Closed-form bounds for a benzenoid C₃₀H₁₈ hydrocarbon of seven rings in the Hubbard model

The molecule is C₃₀H₁₈, with the SMILES c1ccc2c(c1)ccc1cc3cc4ccc5ccc6ccccc6c5c4cc3cc12. Its 30 carbons, numbered in that order, have one π orbital each, and the 36 bonds are 1–2–3–4–5–6, 7–8–…–30, 1–6, 4–30, 5–7, 9–30, 11–28, 13–26, 16–25 and 19–24. The Hamiltonian is H = −t Σ hᵢⱼ + U Σ nᵢ↑nᵢ↓, where hᵢⱼ = Σσ (c†ᵢσ cⱼσ + h.c.) hops along a bond. Here t = 1 and U = 2, so energies are in units of t.

We bracket E₀, the lowest energy of this finite lattice model with 30 π electrons, from the bond graph and its spectrum. Working figures are rounded, while bounds come from interval arithmetic.

Bounds are rounded outwards (lower ones down, upper ones up), and working figures to the nearest. Gaps and percentages come from the printed bounds, and a percentage after “at least” is rounded down.

The graph is bipartite, with the 15 atoms 1, 3, 5, 8, 10, 12, 14, 16, 18, 20, 22, 24, 26, 28 and 30 on one sublattice and 15 on the other, so by Lieb's theorem the ground state has spin 0. Its adjacency matrix A has no zero eigenvalues, and the eigenvalues are ±x, where y = x² solves y¹⁵ − 36y¹⁴ + 576y¹³ − … − 625 = 0. So x = 2.5559, 2.4352, 2.1950, 1.9507, 1.7126, 1.5422, 1.4607, 1.3639, 1.2459, 1.1760, 1, 0.8332, 0.6682, 0.6470 and 0.3378. Dropping the repulsion gives E₀ ≥ −2Σx ≥ −42.249.

At half filling the repulsion equals Σ(nᵢ − 1)². Give each atom all of its repulsion and half of each hop. Its d neighbours act as one orbital with hopping √d/2, so that star's lowest energy is 0.5 − √(0.25 + d). With 18 of degree 2 and 12 of degree 3, E₀ ≥ −18×1.0000 − 12×1.3028 = −33.6336.

Langer and Mattis's bound splits H − 15 by spin, into two copies of Tσ + 0.5Σsᵢ(nᵢσ − ½), where Tσ is one spin's hopping and sᵢ = 2nᵢ,−σ − 1 = ±1 is conserved. With s the diagonal matrix of those signs, each is at least −½tr√(A² + 0.25 − 0.5(As + sA)). Changing sign on one sublattice reverses only the last term, so by concavity it can be dropped:
E₀ ≥ 15 − tr√(A² + 0.25) ≈ 15 − 2(2.6043 + 2.4860 + 2.2512 + 2.0138 + 1.7841 + 1.6212 + 1.5439 + 1.4527 + 1.3425 + 1.2779 + 1.1180 + 0.9717 + 0.8346 + 0.8177 + 0.6034) = −30.4460, and the certified bound is E₀ ≥ −30.446.

From above, the free determinant has double occupancy 1/4 on each atom, so E₀ ≤ 15 − 2Σx ≤ −27.248. A self-consistent unrestricted determinant reaches −27.251, with |n↑ − n↓| = 0.21 (10, 12), 0.20 (27), 0.19 (29), 0.13 (7), 0.12 (8, 14, 15), 0.09 (9, 11, 13, 26, 28, 30), 0.08 (6, 18, 25), 0.07 (2, 3, 17), 0.06 (1, 4, 5, 16), 0.05 (20, 21, 22, 23) and 0.04 (19, 24) on the atoms in brackets.

The free determinant Φ can also be mixed with Σ(nᵢ↑ − ½)(nᵢ↓ − ½)Φ. Φ's bond orders pᵢⱼ = (sign A)ᵢⱼ run from 0.445 on 4–30 to 0.784 on 7–8. Before rounding, they have Σp⁴ = 5.0447 over all pairs and Σp³ = 7.7988 over bonds. By Wick's theorem the new state has norm² v = (30 + 2×5.0447)/16 = 2.5056, and lies (42.2486 + 2×7.7988)/(4v) = 5.7717 above Φ. This two-state mixture has about −27.2486 + 2.88585 − √(2.88585² + 4v), and gives E₀ ≤ −28.646.

With the two-state mixture, −30.446 ≤ E₀ ≤ −28.646, a gap of 6.3% of that state's binding energy from separate atoms. A matrix-product state of bond dimension 200 reaches −29.157, so at least 28% of that gap is on the upper side. Redoing the closed-form constructions at other U gives:

U | E₀ ≥ | ≤ free determinant | ≤ two-state mixture | gap to the best of these
0.25 | −40.430 | −40.373 | −40.400 | 0.074%
0.5 | −38.720 | −38.498 | −38.605 | 0.30%
1 | −35.610 | −34.748 | −35.154 | 1.3%
3 | −26.384 | −19.748 | −22.419 | 18%
4 | −23.141 | −12.248 | −16.320 | 42%